Effective mass along ∇z from the ground state's density, in a hexagonal lattice with space group P3̄c1

In the infinite continuum, H = −∇² + (∇²√ρ)/√ρ has ground state √ρ, where

ρ = 1 − 0.25 C₁ + 0.1 C₂
C₁ = cos(x − 2z) + cos(y + 2z) + cos(x − y + 2z)
C₂ = [sin(2x − y) − sin(x − 2y) − sin(x + y)] sin z

The coordinates are the phases of the reciprocal basis vectors, in which ∇² = ∂x² + ∂x∂y + ∂y² + 0.5∂z². For small k along ∇z the lowest band is φ|k|². Bound φ = m/m*, which is also a mean-field condensate's superfluid fraction at this density.

Bounds are rounded outwards (lower ones down, upper ones up). Percentages come from the printed numbers.

For periodic u, the state √ρ exp(iκ(z + u)) has energy κ²J, where J = ⟨ρ|∇(z + u)|²⟩ is a mean over the cell. The best u is exact to order κ², so φ = min J/0.5. Subdividing the cell proves 0.24 ≤ ρ ≤ 1.76, so φ ≥ 0.24. By Cauchy–Schwarz, any conserved current also gives a lower bound. A uniform one gives φ ≥ 1/⟨1/ρ⟩ ≥ 0.87, and straight streamlines (Leggett) the mean of each line's harmonic mean, φ ≥ 0.88. At fixed z, ρ averages to 1, so no u(z) improves on φ ≤ 1.

Any u has a residual r = ∇·ρ∇(z + u), and correcting it would lower J by exactly ⟨r (−∇·ρ∇)⁻¹ r⟩. Replacing ρ there by its extremes puts the minimum between J − R/0.24 and J − R/1.76, where R = ⟨r (−∇²)⁻¹ r⟩. These eleven waves are needed, with −∇²f = tf:

wave | t | mean square
f₁ = sin(x − 2z) − sin(y + 2z) − sin(x − y + 2z) | 3 | 3/2
f₂ = [sin(2x − y) − sin(x − 2y) − sin(x + y)] cos z | 3.5 | 3/4
f₃ = sin 2z | 2 | 1/2
f₄ = [cos(2x − y) + cos(x − 2y) + cos(x + y)] sin 2z | 5 | 3/4
f₅ = sin(3x − 2y + z) + sin(3x − y − z) − sin(2x − 3y + z) − sin(2x + y − z) − sin(x − 3y − z) − sin(x + 2y + z) | 7.5 | 3
f₆ = sin(x + 4z) − sin(y − 4z) − sin(x − y − 4z) | 9 | 3/2
f₇ = sin(3x + 2z) − sin(3y − 2z) − sin(3x − 3y − 2z) | 11 | 3/2
f₈ = sin(3x − 2z) − sin(3y + 2z) − sin(3x − 3y + 2z) | 11 | 3/2
f₉ = sin(3x − 2y + 3z) + sin(3x − y − 3z) − sin(2x − 3y + 3z) − sin(2x + y − 3z) − sin(x − 3y − 3z) − sin(x + 2y + 3z) | 11.5 | 3
f₁₀ = sin(2x − 4z) − sin(2y + 4z) − sin(2x − 2y + 4z) | 12 | 3/2
f₁₁ = [cos(4x − 2y) + cos(2x − 4y) + cos(2x + 2y)] sin 2z | 14 | 3/4

∇z·∇C₁ = f₁ and ∇z·∇C₂ = 0.5 f₂. So u = 0 has r = −0.25 f₁ + 0.05 f₂ and R = 0.25²×(3/2)/3 + 0.05²×(3/4)/3.5 ≈ 0.031786, giving 0.735 ≤ φ ≤ 0.964, which gains nothing from below. Next vary u in f₁ and f₂.

−∇·(C₁∇f₁) = −(9/2) f₆ + 3 f₁₀
−∇·(C₂∇f₁) = −(7/8) f₅ + (11/8) f₉
−∇·(C₁∇f₂) = f₅ + (3/2) f₉
−∇·(C₂∇f₂) = (3/4) f₃ − (5/4) f₄ + (11/8) f₇ − (11/8) f₈ − (7/4) f₁₁

With coefficients c₁ and c₂, J = 0.5 + 0.75 c₁ − 0.075 c₂ + 4.5 c₁² + 2.625 c₂². Near its minimum, u = −0.083 f₁ + 0.014 f₂ has J ≈ 0.4682 and
r = −0.001 f₁ + 0.001 f₂ − 0.00105 f₃ + 0.00175 f₄ − 0.0037625 f₅ + 0.093375 f₆ − 0.001925 f₇ + 0.001925 f₈ + 0.0166625 f₉ − 0.06225 f₁₀ + 0.00245 f₁₁.
Then R ≈ 0.00202 (its largest parts being 72% from f₆, 24% from f₁₀ and 3.6% from f₉), so 0.919 ≤ φ ≤ 0.935. The best u has the symmetry of ∇z·∇ρ, and all such waves up to a cutoff give:

symmetrized waves in u | J/0.5 ≤ | φ ≥ | φ ≤ | width/(1 − φ) | time
5 with t ≤ 3.5 | 0.937 | 0.919 | 0.935 | 23% | 1 ms
13 with t ≤ 7.5 | 0.937 | 0.919 | 0.935 | 23% | 1 ms
30 with t ≤ 13.5 | 0.9321 | 0.9302 | 0.9318 | 2.3% | 1 ms
67 with t ≤ 23.5 | 0.93157 | 0.93121 | 0.93152 | 0.45% | 2 ms
148 with t ≤ 39.5 | 0.931465 | 0.931425 | 0.931460 | 0.051% | 3 ms
326 with t ≤ 68.5 | 0.9314536 | 0.9314475 | 0.9314527 | 0.0076% | 7 ms
532 with t ≤ 95.5 | 0.93145181 | 0.93145081 | 0.93145168 | 0.0013% | 13 ms

So 1.0735929 ≤ m*/m ≤ 1.0735940. Second order in ρ − 1 gives 1 − 0.031786/0.5, which is provably too high, by about 7.3% of 1 − φ. Along ∇x, φ lies in [0.9802, 0.9803], so that direction is lighter.

Changing the modulation gives:

ρ | second order | certified φ
1 − 0.125 C₁ + 0.05 C₂ | 0.9841 | [0.9838, 0.9839]
1 + 0.1 C₂ | 0.9989 | [0.9989, 0.9990]
1 − 0.25 C₁ | 0.9375 | [0.9327, 0.9328]